A one-dimensional cluster A₄B₂ with contact forces

The real line holds four bosons A of mass 2 and two bosons B of mass 3. H = Σpᵢ²/2mᵢ + Σgᵢⱼδ(xᵢ − xⱼ) over 15 pairs (ħ = 1), where g(AA) = 1, g(AB) = −2 and g(BB) = −2. Is A₄B₂ stable, and where is the bottom E of its spectrum?

Decimal bounds, including those on the margin of stability, are rounded outwards (lower ones down, upper ones up). Percentages come from the printed bounds.

A pair of reduced mass μ has the cusp exp(−κ|x|), with κ = −μg: κ(AA) = −1 × 1 = −1, κ(AB) = 2 × 6/5 = 12/5 and κ(BB) = 2 × 3/2 = 3. So AB is bound at −½ × 12/5 × 2 = −12/5 and B₂ is bound at −½ × 3 × 2 = −3.

Hall–Post: the internal kinetic energy is the sum of the pairs' relative ones with weights (mᵢ + mⱼ)/14, and each weight divides that pair's energy. Dropping the AA repulsion leaves E ≥ −8 × (12/5)/(5/14) − 3/(3/7) = −1519/25 = −60.7600.

Barta: E is at least the least Hψ/ψ of any positive ψ. The product ψ of the 15 cusps cancels every δ, and decays in each gap at the rate a = Σκ of the pairs spanning it. With vᵢ = −∂ᵢ ln ψ/mᵢ, the nine orderings up to reflection have
ordering | a | v | Hψ/ψ = −Σ½mv² | probability
AAAABB | 9/5, 28/5, 57/5, 96/5, 63/5 | −9/10, −19/10, −29/10, −39/10, 11/5, 21/5 | −1544/25 | 0.0163
AAABAB | 9/5, 28/5, 57/5, 48/5, 63/5 | −9/10, −19/10, −29/10, 3/5, −3/2, 21/5 | −1052/25 | 0.0327
AAABBA | 9/5, 28/5, 57/5, 48/5, 9/5 | −9/10, −19/10, −29/10, 3/5, 13/5, 9/10 | −608/25 | 0.2288
AABAAB | 9/5, 28/5, 43/5, 48/5, 63/5 | −9/10, −19/10, −1, −1/2, −3/2, 21/5 | −872/25 | 0.0433
AABABA | 9/5, 28/5, 43/5, 48/5, 9/5 | −9/10, −19/10, −1, −1/2, 13/5, 9/10 | −428/25 | 0.3033
AABBAA | 9/5, 28/5, 43/5, 28/5, 9/5 | −9/10, −19/10, −1, 1, 19/10, 9/10 | −296/25 | 0.2600
ABAAAB | 9/5, 48/5, 43/5, 48/5, 63/5 | −9/10, −13/5, 1/2, −1/2, −3/2, 21/5 | −1004/25 | 0.0253
ABAABA | 9/5, 48/5, 43/5, 48/5, 9/5 | −9/10, −13/5, 1/2, −1/2, 13/5, 9/10 | −112/5 | 0.0885
BAAAAB | 63/5, 48/5, 43/5, 48/5, 63/5 | −21/5, 3/2, 1/2, −1/2, −3/2, 21/5 | −1448/25 | 0.0018
The least value, in AAAABB, proves E ≥ −1544/25 = −61.7600. The probabilities go as 1/Πa, halved for AABBAA, ABAABA and BAAAAB with no separate mirror image, and averaging with their unrounded values gives E ≤ −91352/4385 ≤ −20.8328.

The v need not be a gradient. Squaring ∂ᵢ + mᵢvᵢ proves E ≥ −max Σ½mv² whenever the separation speeds of two neighbours, before and after their exchange, add up to at least −2g: −2 for AA, 4 for AB and 4 for BB. The optimum rounds to this, with v reversed and negated in mirror images.
ordering | v | Σ½mv²
AAAABB | 0, −0.82, −1.82, −2.82, 0.83, 2.83 | 24.9839
AAABAB | −0.5, −1.5, −2.5, −0.31, 0.04, 3.27 | 24.9351
AAABBA | −0.83, −1.83, −2.83, −0.07, 1.93, 2.7 | 24.9314
AABAAB | −1.18, −2.18, −1.2, 0.61, −0.39, 3.29 | 25.06515
AABABA | −1.53, −2.53, −1.22, 0.02, 2.23, 2.55 | 24.93665
AABBAA | −1.79, −2.79, −1, 1, 2.79, 1.79 | 24.9764
ABAAAB | −1.86, −1.94, 1.08, 0.08, −0.92, 3.03 | 24.89555
ABAABA | −2.24, −2.19, 0.5, −0.5, 2.19, 2.24 | 24.9235
BAAAAB | −2.58, 1.5, 0.5, −0.5, −1.5, 2.58 | 24.9692
In AAABBA, for instance, AA has 2 × (−1) = −2, AB has 2.76 + 1.24 = 4 with AABABA, BB has 2 × 2 = 4 and BA has 0.77 + 3.23 = 4 with AAABAB. Hence E ≥ −25.06515.

For an upper bound, let the rate in a gap depend freely on the two groups that it separates: a = 3.3 for A–A₃B₂, 10.8 for B–A₄B, 7.4 for A₂–A₂B₂, 10.3 for AB–A₃B, 16.1 for B₂–A₄, 11.7 for A₃–AB₂ and 10.2 for A₂B–A₂B.
ordering | probability | v | Σ½mv² | contacts Σga
AAAABB | 0.0434 | −1.65, −2.05, −2.15, −2.2, 53/30, 3.6 | 40.51 | 3.3 + 7.4 + 11.7 − 32.2 − 21.6 = −31.4
AAABAB | 0.0679 | −1.65, −2.05, −2.15, 7/15, −0.25, 3.6 | 31.38 | 3.3 + 7.4 − 23.4 − 20.6 − 21.6 = −54.9
AAABBA | 0.2223 | −1.65, −2.05, −2.15, 7/15, 7/3, 1.65 | 22.76 | 3.3 + 7.4 − 23.4 − 20.6 − 6.6 = −39.9
AABAAB | 0.0779 | −1.65, −2.05, −14/15, −0.05, −0.25, 3.6 | 27.74 | 3.3 − 14.8 − 20.4 + 10.3 − 21.6 = −43.2
AABABA | 0.2549 | −1.65, −2.05, −14/15, −0.05, 7/3, 1.65 | 19.12 | 3.3 − 14.8 − 20.4 − 20.6 − 6.6 = −59.1
AABBAA | 0.1774 | −1.65, −2.05, −14/15, 14/15, 2.05, 1.65 | 16.46 | 3.3 − 14.8 − 20.4 − 14.8 + 3.3 = −43.4
ABAAAB | 0.0560 | −1.65, −7/3, 0.05, −0.05, −0.25, 3.6 | 30.40 | −6.6 − 20.6 + 10.2 + 10.3 − 21.6 = −28.3
ABAABA | 0.0916 | −1.65, −7/3, 0.05, −0.05, 7/3, 1.65 | 21.78 | −6.6 − 20.6 + 10.2 − 20.6 − 6.6 = −44.2
BAAAAB | 0.0086 | −3.6, 0.25, 0.05, −0.05, −0.25, 3.6 | 39.01 | −21.6 + 10.3 + 10.2 + 10.3 − 21.6 = −12.4
The unrounded entries give E ≤ −22.8945, and sums of 3, 8 and 24 such functions, which lack in–out correlation between identical particles, give −22.9391, −23.1074 and −23.1659 (1.4 s).

Against E ≤ −23.1659, relative gaps are 162% for Hall–Post, 167% for Barta and 7.7% for the unrounded v, whose bound is −24.9548 (40 ms). Dropping the AA repulsion lowers that to −35.780. Uncertified, the optimum's multipliers (and the trial state) give probability 0.193 (0.249) to AABABA, 0.207 (0.222) to AAABBA and 0.124 (0.164) to AABBAA, the trial state's three likeliest orderings, while ⟨δ⟩ is 1.22 (1.55) for AA, 2.99 (2.90) for AB and 4.71 (4.58) for BB.

The same bound on the fragments gives thresholds of at least −21.3082 for A + A₃B₂, at least −16.5089 for A₂ + A₂B₂, at least −10.3900 for A₃ + AB₂, at least −8.2824 for A₂B + A₂B, at least −7.8203 for AB + A₃B, at least −6.3469 for B + A₄B and −3 for B₂ + A₄. So A₄B₂ is stable, by at least 1.8577, or about 8.0% of |E|.